A Delsarte–Yudin test of the axes through an eigenspace embedding of the Games graph as a ground state of 1/r⁶ on ℝP¹¹¹

N = 729 undirected axes in ℝ¹¹² act as classical particles. Two at an angle θ have the distance r = sin θ. The energy E sums 1/r⁶ over all 265356 pairs, and E₀ is its minimum. The candidate is the axes through the vertices of the Games graph, which is distance-regular with intersection array {112, 110; 1, 20}, projected on the eigenspace −23 of its adjacency matrix and normalized.

Bounds are rounded outwards (lower ones down, upper ones up). Unlike other decimals, differences from a bound (also as percentages) use its printed value.

A vertex has 112, 616 others at graph distances 1, 2. The eigenvalue equation for the inner products t_i at distance i reads 112t₁ = −23, 1 + t₁ + 110t₂ = −23t₁, so they are −23/112, 1/28. Their squares sum to 729/112 over all vertices, which confirms the dimension 729/(729/112) = 112. For axes these inner products are squared.

With t = cos²θ, a pair has f(t) = 1/(1 − t)³. The zonal polynomials of ℝP¹¹¹ are P₁ = (112t − 1)/111, P₂ = (4408t² − 228t + 1)/4181, P₃ = (109504t³ − 13688t² + 348t − 1)/96163, … Decimals are calculated from unrounded values, and then rounded.
t | partners n | f | P₁ | P₂ | P₃
1/784 | 616 | 1.003836 | −2/259 | 0.00017134 | −6.0123×10⁻⁶
529/12544 | 112 | 1.137986 | 139/4144 | −0.00018554 | −2.5528×10⁻⁵
So E/N = ½ Σ n f = 372.909. The candidate's structure factors S_k = 1 + Σ n P_k are S₁ = 0, S₂ = 1.0848, S₃ = 0.99344, so it's a 1-design. Any configuration's S_k are sums of squares, and for h = Σ c_k P_k,
2E/N = 729c₀ − h(1) + Σ n (f − h) + Σ_(k≥1) c_k S_k.
A bound needs h ≤ f and c₁, c₂, … ≥ 0.

Interpolating f at its own 1/784, 1/784, 529/12544, 529/12544 gives Newton coefficients 1.003836, 3.015355, 6.477364, 11.42951, and h = 1.028304 + 3.316374 P₁ + 7.014078 P₂ + 10.03704 P₃. It proves E₀/N ≥ 364.118, and misses the candidate by (c₂S₂ + c₃S₃)/2 ≈ 8.79.

With S₁ = 0 the 728 partners have the mean t = 617/81536, so Jensen's inequality suggests a tangent nearby. At t = 1/100, f = 1.03061 and f′ = 3.123061, so the tangent is h = 1.027264 + 3.095177 P₁. The slack f − h = (10000/32019867)(t − 1/100)²(19867 − 26600t + 10000t²)/(1 − t)³ is nonnegative on [0, 1). Hence E₀/N ≥ (729c₀ − h(1))/2 ≈ (729 × 1.027264 − 4.122441)/2, and
372.376 ≤ E₀/N ≤ 372.909.

These bounds differ by 0.533, which is 38% of the 1.39 saved over random positions. Of the slack, 27.4% comes from t = 1/784 and 72.6% from t = 529/12544.